The best shape of cluster for the spinless t–V model on the square-kagome lattice at n = 1/6

Spinless fermions move on an infinite two-dimensional lattice with sites A, B, C, D, E and F in each cell. Each cell's bonds, with the far end's cell offset in brackets, are of two types:
  α: A–B, A–C, B–D, C–D
  β: A–E, A–F, B–E, C–F, E–C(1,0), E–D(1,0), F–B(0,1), F–D(0,1)
Each site has four bonds.

  H = Σ_bonds [−t T_ij + V n_i n_j],

with T_ij = c†_i c_j + h.c. and n_i = c†_i c_i. Here t = 1 and V = 1. There are n = 1/6 fermions per site, or 1 per cell, and e is the ground-state energy per site.

Which of these clusters of eight sites gives the highest lower bound on e? Sites are named by position, so B10 is site B of cell (1,0).
  (a) A00 E00 A10 C10 E10 A20 C20 E20
  (b) A00 B00 E00 B01 E01 C10 F10 D11
  (c) A00 E00 F00 B01 C01 D01 E01 F01
  (d) A00 B00 E00 F00 A01 B01 C10 D10
  (e) A00 B00 D00 E00 F00 B01 C10 D10
  (f) A01 E01 F10 A11 C11 D11 E11 F11
  (g) A00 E00 A10 B10 C10 D10 E10 F10
  (h) A01 E01 F10 A11 B11 C11 D11 F11
  (i) E01 F10 A11 B11 C11 D11 E11 F11

Bounds are rounded outwards (lower ones down, upper ones up), and probabilities so that they add up to 1. Gaps come from the printed numbers.

Averaging a ground state over the lattice's symmetries keeps its energy and gives equivalent terms equal means. The equivalent sites are A ~ B ~ C ~ D and E ~ F. So if a cluster operator h has the same total coefficient, for each type of term, as one cell of H − μ Σ n_i, then 6e − μ = ⟨h⟩, which is at least the lowest level λ of h over all sectors of particle number. Each bound has its own best μ, and a cluster's means refer to a mixture of the lowest states of h with the right density. A cell has four α bonds and eight β bonds, so with the sites numbered as listed, equal weights are:
cluster | bonds | shape | weight of a bond (α, β) | of a site (A, E)
(a) | α 34 67, β 12 24 35 57 68 | path | 2, 8/5 | 4/5, 2/3
(b) | α 12, β 13 23 36 45 58 67 78 | triangle, five dangling sites | 4, 8/7 | 4/5, 2/3
(c) | α 46 56, β 12 13 34 36 47 58 | triangle, five dangling sites | 2, 4/3 | 1, 1/2
(d) | α 12 56 78, β 13 14 23 37 38 46 | two triangles, three dangling sites | 4/3, 4/3 | 2/3, 1
(e) | α 12 23 78, β 14 15 24 47 48 56 | two triangles, three dangling sites | 4/3, 4/3 | 2/3, 1
(f) | α 45 56, β 12 25 26 36 47 48 58 | two triangles, three dangling sites | 2, 8/7 | 1, 1/2
(g) | α 34 35 46 56, β 12 25 26 37 38 47 58 | three triangles, 4-ring, one dangling site | 1, 8/7 | 4/5, 2/3
(h) | α 45 46 57 67, β 12 26 27 35 37 48 68 | three triangles, 4-ring, one dangling site | 1, 8/7 | 4/5, 2/3
(i) | α 34 35 46 56, β 15 16 24 26 37 38 47 58 | four triangles, 4-ring | 1, 1 | 1, 1/2

Upper bounds come from trial states. Uncorrelated sites, filled at random, have energy 1/18. A Hartree–Fock state with about equal densities on equivalent sites gives e ≤ −0.5347. Separate strips holding 11/12 of the bonds, in matrix-product states of bond dimension 50, give e ≤ −0.5171. A gap is the distance from a lower bound to −0.5347, relative to the energy 1/18 + 0.5347 ≈ 0.5903 gained over the uncorrelated sites.

Each bound is at its best μ. N lists the particle numbers in one optimal mixture, with uncertified probabilities.
cluster | equal weights | optimized weights | gap | N | seconds
(a) | −0.6829 | −0.6457 | 19% | 1 (0.67), 2 (0.33) | <0.1
(b) | −0.8666 | −0.6507 | 20% | 1 (0.67), 2 (0.33) | 0.1
(c) | −0.6984 | −0.6274 | 16% | 1 (0.74), 2 (0.22), 3 (0.04) | 0.1
(d) | −0.6839 | −0.6351 | 17% | 1 (0.666), 2 (0.333), others (0.001) | 0.1
(e) | −0.6861 | −0.6213 | 15% | 1 (0.67), 2 (0.33) | 0.1
(f) | −0.7093 | −0.6140 | 13% | 1 (0.73), 2 (0.26), 3 (0.01) | 0.1
(g) | −0.6401 | −0.5967 | 11% | 1 (0.67), 2 (0.33) | <0.1
(h) | −0.6283 | −0.5929 | 9.9% | 1 (0.67), 2 (0.33) | 0.1
(i) | −0.5850 | −0.5850 | 8.5% | 1 (0.72), 2 (0.28) | <0.1

Cluster (i) is best either way. Reweighting helps (b) most, by 0.2159.

The weights of (b), at μ = −3.55, round to
  h = −4 T_12 − 1.1(T_13 + T_23)/2 − 1.65 T_36 − 0.62 T_45 − 1.2 T_58 − 1.79 T_67 − 1.64 T_78 + 4 n_1 n_2 + 2.22(n_1 n_3 + n_2 n_3)/2 + 1.22 n_3 n_6 + 0.59 n_4 n_5 + 1.02 n_5 n_8 + 1.52 n_6 n_7 + 1.43 n_7 n_8 + 8.56(n_1 + n_2)/2 + 0.44 n_4 + 2.86 n_6 + 2.34 n_8 + 2.43 n_3 + 1.59 n_5 + 3.08 n_7.
With 0, 1, 2, … fermions the lowest levels are about 0.00, −0.354, −0.354, 0.19, 1.98, 5.68, 11.50, 19.91, 33.30. The proved minimum gives e ≥ [−0.3539 − 3.55]/6 ≥ −0.6507.

The weights of (h), at μ = −2, round to
  h = −T_45 − 1.94(T_46 + T_57)/2 − 1.06 T_67 − 1.62 T_12 − 3.14(T_26 + T_27)/2 − 0.71(T_35 + T_48)/2 − 2.53(T_37 + T_68)/2 + 0.3 n_4 n_5 + 2.09(n_4 n_6 + n_5 n_7)/2 + 1.61 n_6 n_7 + 1.17 n_1 n_2 + 3.59(n_2 n_6 + n_2 n_7)/2 + 0.75(n_3 n_5 + n_4 n_8)/2 + 2.49(n_3 n_7 + n_6 n_8)/2 + 0.78 n_1 + 1.7(n_4 + n_5)/2 + 5.52(n_6 + n_7)/2 + 3.02 n_2 + 0.98(n_3 + n_8)/2.
The levels are about 0.00, −1.558, −1.556, −1.49, −0.51, 2.09, 5.56, 13.87, 24.00. The proved minimum gives e ≥ [−1.5582 − 2]/6 ≥ −0.5931. A separate certificate, not shown, has less rounded coefficients, and its own minimum over all particle numbers gives −0.5929.

For (i) the weights, at μ = −1.72, round to
  h = −4(T_34 + T_35 + T_46 + T_56)/4 − 8(T_15 + T_16 + T_24 + T_26 + T_37 + T_38 + T_47 + T_58)/8 + 4(n_3 n_4 + n_3 n_5 + n_4 n_6 + n_5 n_6)/4 + 8(n_1 n_5 + n_1 n_6 + n_2 n_4 + n_2 n_6 + n_3 n_7 + n_3 n_8 + n_4 n_7 + n_5 n_8)/8 + 6.88(n_3 + n_4 + n_5 + n_6)/4 + 3.44(n_1 + n_2 + n_7 + n_8)/4.
The levels are about 0.00, −1.790, −1.790, −1.49, −0.09, 3.82, 8.72, 14.60, 22.32. The proved minimum gives e ≥ [−1.7898 − 1.72]/6 ≥ −0.5850.

The gap 0.0503 of (i) splits among the terms of H by the difference of their uncertified means:
term | coefficient per site | mean in the bound | in the best trial state | part of the gap
T_ij on α bonds | −2/3 | 0.3120 | 0.3344 | −0.015
T_ij on β bonds | −4/3 | 0.2883 | 0.2462 | 0.056
n_i n_j on α bonds | 2/3 | 0.0059 | 0.0039 | −0.001
n_i n_j on β bonds | 4/3 | 0.0026 | 0.0104 | 0.010

Two shapes can share H, each adding its own λ. Pairing (i) with (a), (b), (c), (d), (e), (f), (g) or (h) gains nothing at this precision.

Result: −0.5850 ≤ e ≤ −0.5347, a gap of 8.5%. The lower bound comes from cluster (i), as worked above.

With V tripled, the optimized bounds become (a) −0.6436, (b) −0.6490, (c) −0.6228, (d) −0.6310, (e) −0.6147, (f) −0.6070, (g) −0.5866, (h) −0.5823 and (i) −0.5736, so the lead is unchanged.